Sturmian bounds for Li₂H₄⁹⁺ as a piece of the triangular lattice

Nuclei 1–6, of charges 3, 1, 1, 1, 1, 3, are fixed in the xy plane at (0,1), (1,0), (2,1), (4,1), (5,0) and (6,1), with x in units of 0.25 and y in units of 0.25√3. An electron in ℝ³, at distances r₁, …, r₆ from them, has H = −½Δ − 3/r₁ − 1/r₂ − 1/r₃ − 1/r₄ − 1/r₅ − 3/r₆ in atomic units. We enclose its ground energy E.

Bounds are rounded outwards (lower ones down, upper ones up), and the ratios Mv/v up for E's lower bound and down for its upper one. Gaps and percentages of −E come from the printed bounds.

The point group C₂v makes the sites within {1,6}, {2,5} and {3,4} equivalent. The table gives the distances Rᵢⱼ, the potential of the other charges Zⱼ, and ⟨H⟩ (rounded up) in each nucleus's own 1s orbital. Distances, overlaps and matrices are shown rounded, but used unrounded.
site | to 1 | to 2 | to 3 | to 4 | to 5 | to 6 | Σ Zⱼ/Rᵢⱼ | 1s energy
1 | 0 | 0.5 | 0.5 | 1 | 1.32 | 1.5 | 7.76 | −11.7
2 | 0.5 | 0 | 0.5 | 0.866 | 1 | 1.32 | 12.4 | −7.48
3 | 0.5 | 0.5 | 0 | 0.5 | 0.866 | 1 | 14.2 | −7.94
Site 1 gives E ≤ −11.7, and merging all 10 units of charge gives E ≥ −50.

In the inner product of −½Δ + k²/2, k/rᵢ = Σₙ Pᵢₙ/n, where Pᵢₙ projects on the n² Sturmians of shell n about site i (hydrogen orbitals, all with exponent k). So H ≥ −k²/2 exactly when K = Σ ZᵢPᵢₙ/n is at most k (Birman–Schwinger). Past shell N, replacing 1/n by 1/(N+1) raises K and gives a lower bound on E, while replacing it by 0 gives an upper bound. As Σₙ Pᵢₙ = 1, either leaves a finite matrix.

For N = 1, K ≤ 5 + ½Σ ZᵢPᵢ₁, and that sum's nonzero eigenvalues are those of Mᵢⱼ = S(Rᵢⱼ)Zⱼ, with the overlap S(R) = (1+kR)e^(−kR). For a positive v, the top one lies between the least and greatest (Mv)ᵢ/vᵢ (Collatz–Wielandt). At k = 6.6, S(0.5) = 0.159, S(0.866) = 0.022, S(1) = 0.010, S(1.32) = 0.0016 and S(1.5) = 0.00055. Here are M, with its columns summed over equivalent sites, and a v:
M | 1,6 | 2,5 | 3,4 | v | Mv/v
1 | 3.002 | 0.160 | 0.169 | 2 | 3.167
2 | 0.481 | 1.010 | 0.181 | 1 | 2.153
3 | 0.507 | 0.181 | 1.159 | 1 | 2.353
So K ≤ 5 + 3.167/2 ≤ 6.6, and E ≥ −21.78.
For the upper bound, K ≥ Σ ZᵢPᵢ₁. At k = 3.8, S(0.5) = 0.434, S(0.866) = 0.160, S(1) = 0.107, S(1.32) = 0.040 and S(1.5) = 0.022. Here are M, with its columns summed over equivalent sites, and a v:
M | 1,6 | 2,5 | 3,4 | v | Mv/v
1 | 3.067 | 0.473 | 0.541 | 6 | 3.833
2 | 1.420 | 1.107 | 0.593 | 4 | 3.978
3 | 1.623 | 0.593 | 1.434 | 5 | 3.856
So K reaches 3.833 ≥ 3.8, and E ≤ −7.22.

More shells, with k tuned, give these bounds in interval arithmetic. Only functions invariant under C₂v are needed, as the ground state is positive.
N | functions | tail 10/(N+1) | lower | upper | gap/(−E) | time
1 | 3 | 5 | −21.5 | −7.3 | 108% | 20 ms
2 | 12 | 10/3 | −15.8 | −9.8 | 46% | 10 ms
3 | 30 | 5/2 | −14.1 | −11.6 | 19% | 10 ms
4 | 60 | 2 | −13.6 | −12.4 | 9.1% | 20 ms
6 | 168 | 10/7 | −13.30 | −13.00 | 2.3% | 40 ms
8 | 360 | 10/9 | −13.25 | −13.11 | 1.1% | 80 ms
12 | 1092 | 10/13 | −13.214 | −13.174 | 0.30% | 0.9 s
14 | 1680 | 2/3 | −13.209 | −13.182 | 0.20% | 2.3 s
From N = 8 to 14 the gap falls like N^−2.9. The upper bound passes site 1's −11.7 by N = 4. An uncertified Ritz calculation in 312 Gaussians gives −13.198.

A cut only misprices the weight beyond it. Here, uncertified, are the N = 14 trial state's weights ⟨Pᵢₙ⟩ in percent, the Gaussians' ⟨1/rᵢ⟩ = −∂E/∂Zᵢ, and the same derivative of the N = 2 lower bound.
site | n=1 | 2 | 3 | 4 | 5 | n>5 | ⟨1/rᵢ⟩ | at N=2
1 | 29.3 | 19.6 | 15.4 | 13.1 | 10.2 | 12.4 | 1.76 | 3.07
2 | 16.5 | 32.6 | 20.4 | 14.0 | 7.8 | 8.7 | 1.57 | 2.03
3 | 31.9 | 31.1 | 21.9 | 6.6 | 4.2 | 4.3 | 1.98 | 2.13
So ⟨−½Δ⟩ ≈ −13.20 + 6×1.76 + 2×1.57 + 2×1.98 ≈ 4.5. Cutting only some sites from 8 shells to 2 drops the lower bound from −13.25 to −14.58 for {1,6} (10% of −E), −13.58 for {2,5} (2.5%) and −13.43 for {3,4} (1.4%).

Taking one nucleus away, with the others fixed, releases its repulsion less the rise in E:
removed | N | new E | repulsion lost | net energy released
1 | 10 | [−10.396, −10.358] | [23.267, 23.268] | [20.416, 20.482]
2 | 10 | [−11.946, −11.878] | [12.422, 12.423] | [11.091, 11.187]
3 | 10 | [−11.575, −11.496] | [14.154, 14.155] | [12.44, 12.55]
Losing nucleus 1 provably releases most among these.